Bose–Hubbard model on the zigzag chain at fixed chemical potential: moment bootstrap

Each site of the infinite zigzag chain (short bonds join i to i + 1, and long bonds i to i + 2) holds any number of bosons, n = b†b. A site has 2 short bonds and 2 long bonds.
H = −Σ_short (b_i†b_j + h.c.) − ½ Σ_long (b_i†b_j + h.c.) + 2 Σ n_i(n_i − 1) + ½ Σ n_i.
Bound e, the lowest energy per site over all particle numbers.

Bounds and proved ranges are rounded outwards (lower ends down, upper ends up). Gaps come from the rounded bounds.

For a first lower bound, dropping (b_i − b_j)†(b_i − b_j) ≥ 0 from every bond leaves 2n(n − 1) − (5/2)n on each site. For n = 0, 1, 2, … this convex function starts 0, −5/2, −1, 9/2, so e ≥ −5/2.

Trial states give the upper bounds −1.1386 from a mean-field product with ⟨n⟩ = 0.86 and |⟨b⟩| = 0.87; −1.1851 from a product of clusters of 4 sites; −1.2218, −1.2374, −1.2388 and −1.2391 from matrix-product states of bond dimension 2, 4, 8 and 12.

The bootstrap works with the moments of a large periodic lattice's ground state, which stays a ground state when averaged over the space group, complex conjugation and the global phase. Let 1 be a neighbour of site 0 across a short bond and 2 be a neighbour across a long bond, and average over the choices. Then
e = ½⟨n⟩ + 2⟨b†²b²⟩ − 2⟨b₀†b₁⟩ − ⟨b₀†b₂⟩.
Minimizing this under constraints that the ground state obeys gives a lower bound. For any operators O, the matrix ⟨O†O′⟩ is positive (positivity), and ⟨[H, O]⟩ = 0 (stationarity). As no O can lower the energy, the matrix G(O, O′) = ½⟨O†[H, O′] + O′†[H, O]⟩ is positive too (stability). For example,
G(b, b) = −½⟨n⟩ − 4⟨b†²b²⟩ + 2⟨b₀†b₁⟩ + ⟨b₀†b₂⟩
G(b†, b†) = 1/2 + (17/2)⟨n⟩ + 4⟨b†²b²⟩ − 2⟨b₀†b₁⟩ − ⟨b₀†b₂⟩
G(n, n) = 2⟨b₀†b₁⟩ + ⟨b₀†b₂⟩
G(b², b²) = −5⟨b†²b²⟩ − 8⟨b†³b³⟩ + 4⟨b₀†²b₀b₁⟩ + 2⟨b₀†²b₀b₂⟩
G(b†b², b†b²) = −(9/2)⟨b†²b²⟩ − (25/2)⟨b†³b³⟩ − 4⟨b†⁴b⁴⟩ + 4⟨b₀†²b₀b₁⟩ + 2⟨b₀†²b₀b₂⟩ + 2⟨b₀†³b₀²b₁⟩ + ⟨b₀†³b₀²b₂⟩
G(b†², b†²) = 10 + 68⟨n⟩ + 53⟨b†²b²⟩ + 8⟨b†³b³⟩ − 8⟨b₀†b₁⟩ − 4⟨b₀†b₂⟩ − 4⟨b₀†²b₀b₁⟩ − 2⟨b₀†²b₀b₂⟩
G(b, b†b²) = −(9/2)⟨b†²b²⟩ − 4⟨b†³b³⟩ + 2⟨b₀†²b₀b₁⟩ + ⟨b₀†²b₀b₂⟩

The first rung is positivity for the operators 1, b₀², b₀³, and b, b† and n on site 0 and its 4 neighbours. Later rungs add stationarity and stability, which grow with the moments in use, and these groups of operators with their adjoints (not counting any that the first rung has):
hops (8 operators): b_i†b_j, n_j on bonds at site 0
far (48 operators): b within seven steps
two-step (20 operators): b_i†b_k for two-step paths that contain site 0, other than the hops
cubics (42 operators): b_i, n_i b_i, n_i b_j, b_i†b_j² on the hops' bonds
pairs (17 operators): b_i², b_i b_j there
quartics (25 operators): b_i†²b_i², b_i†²b_i b_j, n_i n_j there
integers: ⟨O†(n₀ − m)(n₀ − m − 1)O′⟩ is positive, for m = 0…3 and O of degree 2 or less
Each dual certificate is checked in interval arithmetic. Its residual is controlled by a priori bounds ⟨b†ᵏbᵏ⟩ ≤ 1.7, 1.3, 1.4, 1.8, … for k = 1, 2, …, which follow from G(bᵏ, bᵏ) ≥ 0.

Each row keeps the earlier constraints. Where there was a choice, the first column shows the gap that each candidate would leave, and the best was taken. Gaps to −1.2391 are relative to the size of the best trial state's hopping energy, which is 2.39.
gap if added | added | moments | largest matrix | e ≥ | gap | seconds (other candidates excluded)
– | first rung | 11 | 6 | −2.5313 | 54% | 0.02
– | stationarity and stability | 17 | 6 | −2.5313 | 54% | 0.02
hops 9.4%, far 54%, two-step 12%, cubics 7.4%, pairs 54%, quartics 46%, integers 53% | cubics | 95 | 26 | −1.4168 | 7.4% | 0.04
hops 5.1%, far 6.6%, two-step 4.4%, pairs 6.2%, quartics 5.1%, integers 5.3% | two-step | 186 | 26 | −1.3443 | 4.4% | 0.07
hops 3.8%, far 4.0%, pairs 3.5%, quartics 2.8%, integers 3.4% | quartics | 588 | 51 | −1.3066 | 2.8% | 0.6
hops 2.3%, far 2.0%, pairs 2.7%, integers 2.8% | far | 1170 | 51 | −1.2873 | 2.0% | 3
hops 1.5%, pairs 1.9%, integers 1.9% | hops | 1170 | 59 | −1.2760 | 1.5% | 3
pairs 1.5%, integers 1.4% | integers | 1191 | 59 | −1.2736 | 1.4% | 4
– | pairs | 1191 | 59 | −1.2733 | 1.4% | 5
The last rung has 175 stationarity equations. Its gap is 4.5% without stability, 2.4% without cubics, 2.3% without quartics, 2.3% without two-step, 2.2% without far, 1.9% without hops, 1.5% without stationarity, 1.5% without integers and still 1.4% without pairs.

Some optimal moments of the first and last rungs follow. They are uncertified, and quantities at an optimum use their unrounded values. Extremizing a moment on the last rung, with the energy held below the best trial state's, proves a range for it. A dash marks a first-rung moment that isn't in e, or a range that wasn't calculated.
moment | first rung | last rung | proved range
⟨n⟩ | 1.13 | 0.89 | 0.81 to 0.98
⟨b†²b²⟩ | 0.14 | 0.34 | 0.26 to 0.44
⟨b₀†b₁⟩ | 1.13 | 0.81 | 0.73 to 0.88
⟨b₀†b₂⟩ | 1.125 | 0.783 | –
⟨n₀n₁⟩ | – | 0.693 | –
⟨b†³b³⟩ | – | 0.060 | –
At the last optimum, G(b, b†b²)² ≤ G(b, b) G(b†b², b†b²) reads 0.394² ≤ 0.586 × 0.809. The density is strictly between 0 and 1, which excludes a Mott insulator of integer filling. Maximizing e under the same constraints, with no trial state, gives e ≤ −0.2532. In all, −1.2733 ≤ e ≤ −1.2391. Fitted to the last rung's moments, the operator A ≈ b₀ + 0.65n₀b₀ − 0.64 Σ_short b_j + 0.1 Σ_long b_j + 0.0009n₀ Σ_short b_j − 0.01n₀ Σ_long b_j − 0.32 Σ_short n_j b_j + 0.066 Σ_long n_j b_j has ⟨A†A⟩ = 0.00069 before rounding, against 0.89 for its first term alone, so its square is a nearly tight constraint.

With stationarity, stability, cubics, two-step and quartics added, at other chemical potentials:
coefficient of Σ n | e ≥ | trial state's e | ⟨n⟩
5/2 | −0.093 | −0.071 | 0.14 to 0.36
3/2 | −0.546 | −0.497 | 0.45 to 0.72
−1/2 | −2.342 | −2.261 | 1.00 to 1.29
−3/2 | −3.643 | −3.550 | 1.27 to 1.56